The saturation field of the spin-½ Heisenberg chain of linked tetrahedra

Each cell n ∈ ℤ has spins aₙ, bₙ, cₙ and dₙ of length ½ (ħ = 1), and

H = H₀ − h Sᶻ_total, with H₀ = Σₙ [aₙ·bₙ + aₙ·cₙ + aₙ·dₙ + bₙ·cₙ + bₙ·dₙ + cₙ·dₙ − 2 dₙ·aₙ₊₁].

Bracket h_sat, the least h at which the polarized state is a ground state.

Upper bounds are rounded up.

The polarized state has ⟨H₀⟩ = 6 × 1/4 − 2 × 1/4 = 1 per cell. A magnon (one spin lowered by a step) of momentum k costs an eigenvalue of h + T, where the Hermitian matrix T has

T_aa = −0.5, T_bb = −1.5, T_cc = −1.5, T_dd = −0.5, T_ab = 0.5, T_ac = 0.5, T_ad = 0.5 − e^(−ik), T_bc = 0.5, T_bd = 0.5, T_cd = 0.5.

With u = cos k, det(h + T) = (h − 2)²(h² + u − 1). The largest root in h is the same at every k (a flat band). Below it a magnon lowers the energy, so h_sat ≥ h₁ = 2.

For each spin let ν = ½ − Sᶻ and β = S⁺. Then, summing the quadratic form over sites, H = const + β†(h + T)β + V, with

V = Σₙ [ν(aₙ)ν(bₙ) + ν(aₙ)ν(cₙ) + ν(aₙ)ν(dₙ) + ν(bₙ)ν(cₙ) + ν(bₙ)ν(dₙ) + ν(cₙ)ν(dₙ) − 2 ν(dₙ)ν(aₙ₊₁)].

At h = 2, with |A|² = A†A, β†(h + T)β = Σₙ [(1/2) |a⁺ₙ + b⁺ₙ + c⁺ₙ + d⁺ₙ|² + |d⁺ₙ − a⁺ₙ₊₁|²]. Magnons attract through ν(dₙ)ν(aₙ₊₁), so h₁ might not suffice.

From above, H is the sum of the translates of

K = a₁·b₁ + a₁·c₁ + a₁·d₁ + b₁·c₁ + b₁·d₁ + c₁·d₁ − 2 d₁·a₂ − h[(1/2) (aᶻ₁ + aᶻ₂) + bᶻ₁ + cᶻ₁ + dᶻ₁],

whose polarized state lies below all its states with 1, 2, 3 and 4 magnons beyond h ≈ 3.4774, 1.820, 1.297 and 0.667 respectively (no larger number needs more than the highest of these), so h_sat ≤ 3.478. Adding to K the best terms that cancel between translates gives 2.00001.

So 2 ≤ h_sat ≤ 2.00001, which is within 0.00001 of h₁. The upper bound comes from K with the best terms added, by a separate certificate that is not printed.

With coupling g on dₙ·aₙ₊₁, the cluster a₁…c₂ confirms each h₁ as h_sat to 0.00001:

g | h₁ | reached at
each of −0.5, −1, −3, −4 and −6 | 2 | every k